How much frustration a ferromagnet on the line graph of the simple cubic lattice survives, J = (−1, J₂)

Spins 1/2 sit on the infinite line graph of the simple cubic lattice (a site on each of its bonds, with two sites joined if those bonds meet). Its 3D cell has three sites (A1 to A3), and A2(0,1,0) is A2 shifted by (0,1,0) cells. Each cell's 15 bonds form two symmetry classes:
class 1, J₁ = −1: A1–A2, A1–A2(0,1,0), A1–A2(0,0,1), A1–A2(0,1,1), A1–A3, A1–A3(1,0,0), A1–A3(0,1,0), A1–A3(1,1,0), A2–A3, A2–A3(1,0,0), A2–A3(0,0,−1), A2–A3(1,0,−1) (making a connected net)
class 2, J₂ > 0: A1–A1(0,1,0), A2–A2(0,0,1), A3–A3(1,0,0) (making chains)
H = Σ J Sᵢ·Sⱼ counts each bond once, with ħ = 1. Bound J₂*, the largest J₂ at which the fully polarized state is a ground state.

Bounds are rounded outwards (lower ones down, upper ones up), and a tiny safety margin can shift even round values. Gaps and percentages come from the printed bounds.

Let p₁, p₂ average the singlet projector Π = 1/4 − S·S by class. A cell's energy exceeds the polarized state's by 12p₁ − 3J₂p₂. Three spins obey aΠ₁₂ + bΠ₂₃ ≥ Π₁₃/(1/a + 1/b) for a, b > 0, like conductances in series. The path A1–A3(1,1,0)–A1(0,1,0) spans a class-2 bond. Sharing each ferromagnetic coupling among that path's symmetry copies gives 2 to each of its two class-1 bonds. So J₂* ≥ 1/(2 × 1/2) = 1.

To test a magnon, tilt the spins by small angles proportional to u = 0, 1, 0 on A1, A2, A3, changing sign with each step along the third axis. A bond's Π is then proportional to (Δu)², and by class Σ(Δu)² is 8 × 1² = 8 and 4. So J₂* ≤ 8/4 = 2.

Each of these optimized states lies below the polarized one for J₂ over its entry, by interval arithmetic.
state | J₂* ≤
two magnons over 3000 nearby relative positions, with Bloch phases (180°, 180°, 0°) per cell | 1.829
three magnons over 9000 nearby relative positions, with Bloch phases (180°, 180°, 180°) per cell | 1.671
four magnons over 12000 nearby relative positions, with Bloch phases (180°, 0°, 0°) per cell | 1.749

Spread the coefficients of 12p₁ − 3J₂p₂ over a cluster to make an operator W, perhaps with added terms whose weights cancel over equivalent places. If W ≥ 0, then summing its symmetry copies shows that no state lies below the polarized one, so J₂* ≥ J₂. Here are six of 46 clusters tried with tuned weights, each the best trade-off of bound and simplicity in its size range, except V, picked as a weaker contrast:
I, a triangle: A1, A2, A1(0,−1,0)
II, a 6-site simplex: A1, A2, A3, A1(0,−1,0), A2(0,0,1), A3(1,0,0)
III, A1 with its ten neighbours: A1, A1(0,1,0), A1(0,−1,0), A2, A3, A2(0,1,0), A2(0,0,1), A3(1,0,0), A3(0,1,0), A2(0,1,1), A3(1,1,0)
IV, a tetrahedron with nine of its 22 neighbours: A1, A2, A1(0,−1,0), A2(0,0,1), A2(0,0,−1), A3, A3(1,0,0), A1(0,0,−1), A1(0,−1,−1), A3(0,0,−1), A3(1,0,−1), A2(0,1,0), A2(0,−1,0)
V, A1 with eight of its ten neighbours and four further sites: A1, A2, A3, A2(0,1,0), A2(0,0,1), A3(1,0,0), A3(0,1,0), A2(0,1,1), A3(1,1,0), A1(1,0,0), A1(−1,0,0), A1(0,0,1), A1(0,0,−1)
VI, A1 with its ten neighbours and four further sites: A1, A1(0,1,0), A1(0,−1,0), A2, A3, A2(0,1,0), A2(0,0,1), A3(1,0,0), A3(0,1,0), A2(0,1,1), A3(1,1,0), A1(1,0,0), A1(−1,0,0), A1(0,0,1), A1(0,0,−1)
The table has the best J₂ at which a search by Newton's method certified each, to 0.001, with the number of free weights in brackets.
cluster | sites | equal weights | tuned weights | added pair terms | added four-site terms | gap relative to 1.671 | seconds
I | 3 | 0.999 | none free | none free | not run | 40% | <0.1
II | 6 | 0.999 | none free | none free | none free | 40% | <0.1
III | 11 | 1.090 | 1.209 (3) | none free | 1.222 (9) | 27% | 2
IV | 13 | 0.996 | 1.209 (7) | 1.210 (14) | not run | 28% | 9
V | 13 | 0.794 | 0.999 (2) | 0.999 (4) | not run | 40% | 1
VI | 15 | 0.929 | 1.209 (4) | 1.210 (8) | not run | 28% | 39

At J₂ = 1.2, number the sites of III from 1 to 11 and share out these weights evenly:
Π, class 1, total 12: 9.78 over 1–4, 1–5, 1–6, 1–7, 1–8, 1–9, 1–10, 1–11; 4.5 over 2–6, 2–9, 2–10, 2–11, 3–4, 3–5, 3–7, 3–8; −2.28 over 4–5, 4–8, 5–7, 6–9, 6–11, 7–8, 9–10, 10–11
Π, class 2, total −3.6: −2.46 over 1–2, 1–3; −1.14 over 4–7, 5–8, 6–10, 9–11
Interval Cholesky factorization proves W ≥ 0.014 outside the polarized multiplet, where it vanishes, so J₂* ≥ 1.2. The table's 1.209 comes from a separate certificate at that J₂, with the weights tuned to seven decimals.

The best lower bound is the table's entry for III with added four-site terms, whose certificate isn't printed. So 1.222 ≤ J₂* ≤ 1.671. Cluster III closes 33% of the distance from 1 to 1.671. The softest single magnon found would put the threshold at 2.000, which the state of three magnons proves too high by at least 0.329.